Six quantum particles joined as a network of 8 bonds: bounds from springs

Six distinguishable particles of mass 1, except that number 2 has mass 10, move in the three-dimensional continuum at zero total momentum. They are bonded along 13, 23, 25, 34, 36, 45, 46, 56, and H = Σpᵢ²/2mᵢ + Σ_bonds v(r), with ħ = 1. Bound the ground-state energy E for v = −1/r and v = r.

Bounds are rounded outwards (lower ones down, upper ones up), and the constants in their formulas in the safe direction; error margins can move even an exact value by one in its last digit. Percentages come from the printed numbers.

If the kinetic energy is at least Σap², with each p conjugate to its bond, then E is at least the sum of the lowest levels e(a) of ap² + v. The naive split divides each particle's 1/2m equally among its bonds. Any springs kr²/2 on the bonds give a split that wastes nothing: if their ground state has ⟨r²⟩ = (3/2)D on a bond, then a = kD²/2 and p = Σₗ⟨rₗ·r⟩pₗ/⟨r²⟩ (optimized Hall–Post). In the tables D, a and e are rounded down in turn, and sums count each bond of a row. For k = 1 the normal modes' z = ω² solve (z − 4)(10z⁴ − 102z³ + 318z² − 317z + 90) = 0, and are 0.485, 1.02, 3.53, 4, 5.17, so Σω = ΣD ≈ 7.86.
bonds | naive a | D | a
13 | 1/2 + 1/8 = 5/8 | 1.29621 | 0.84008
23 | 1/40 + 1/8 = 3/20 | 0.73632 | 0.27108
25 | 1/40 + 1/6 = 23/120 | 0.77903 | 0.30344
34, 36 | 1/8 + 1/6 = 7/24 | 1.00030 | 0.50030
45, 56 | 1/6 + 1/6 = 1/3 | 1.02246 | 0.52271
46 | 1/6 + 1/6 = 1/3 | 0.99999 | 0.49999

For v = −1/r, scaling gives e(a) = −0.25/a. The best springs obey k ∝ 1/D^(3/2), solved by iteration (0.05 s) and rounded.
bond | naive e | e at k = 1 | tuned k | D | a | e
13 | −0.4000 | −0.2976 | 0.13 | 3.3327 | 0.7219 | −0.3464
23 | −1.6667 | −0.9223 | 1 | 0.8527 | 0.3635 | −0.6878
25 | −1.3044 | −0.8239 | 0.94 | 0.8886 | 0.3711 | −0.6737
34 (×2) | −0.8572 | −0.4998 | 0.46 | 1.4306 | 0.4707 | −0.5312
45 (×2) | −0.7500 | −0.4783 | 0.45 | 1.4517 | 0.4741 | −0.5274
46 | −0.7500 | −0.5001 | 0.43 | 1.5032 | 0.4858 | −0.5147
Summing over bonds gives E ≥ −7.3355 (naive), −4.5001 (k = 1) and −4.3398 (tuned k). Parabolas α + 0.227 kr²/2 that touch v lie above it, so envelope theory gives Σα + (3/2)Σω ≤ −5.7806 + 8.0858 × √0.227, and E ≤ −1.9281. A Gaussian with variances sD has ⟨H⟩ ≤ 2.0215/s − 5.4568/√s, so E ≤ −3.6824 at s = 0.549. Write it as exp(−ρ²/4s). Any function of this hyperradius ρ sees at most −0.53907∇² − 20.056/ρ in 15 dimensions, the operator that reproduces those terms, so E ≤ −3.8070. A sum of 50 Gaussians reaches −4.0456 (12 s).
Thus −4.3398 ≤ E ≤ −4.0456. Relative to the best upper bound, the three splits fall short by 81%, 11% and 7.3%, and the envelope misses by 52%. Tuning the springs closes 35% of the gap left at k = 1.

For v = r, scaling gives e(a) ≥ 2.3381 a^(1/3). The best springs obey k ∝ 1/√D, solved by iteration (0.05 s) and rounded.
bond | naive e | e at k = 1 | tuned k | D | a | e
13 | 1.999 | 2.20615 | 0.71 | 1.52237 | 0.82275 | 2.19088
23 | 1.242 | 1.51319 | 1 | 0.76241 | 0.29063 | 1.54873
25 | 1.348 | 1.57116 | 0.97 | 0.80843 | 0.31697 | 1.59417
34 (×2) | 1.550 | 1.85612 | 0.84 | 1.08573 | 0.49510 | 1.84966
45 (×2) | 1.621 | 1.88343 | 0.83 | 1.11113 | 0.51236 | 1.87091
46 | 1.621 | 1.85573 | 0.83 | 1.09599 | 0.49849 | 1.85388
Summing over bonds gives E ≥ 12.552 (naive), 14.62533 (k = 1) and 14.62880 (tuned k). Parabolas α + 0.913 kr²/2 that touch v lie above it, so envelope theory gives Σα + (3/2)Σω ≤ 5.167 + 10.809 × √0.913, and E ≤ 15.496. A Gaussian with variances sD has ⟨H⟩ ≤ 2.70214/s + 13.1575 √s, so E ≤ 14.671 at s = 0.553. Functions of its hyperradius see at most −0.720571∇² + 3.45431 ρ in 15 dimensions, so E ≤ 14.660. A sum of 50 Gaussians reaches 14.645 (3.0 s).
Thus 14.62880 ≤ E ≤ 14.645. Relative to the best upper bound, the three splits fall short by 14%, 0.13% and 0.11%, and the envelope misses by 5.8%. Tuning the springs closes 18% of the gap left at k = 1.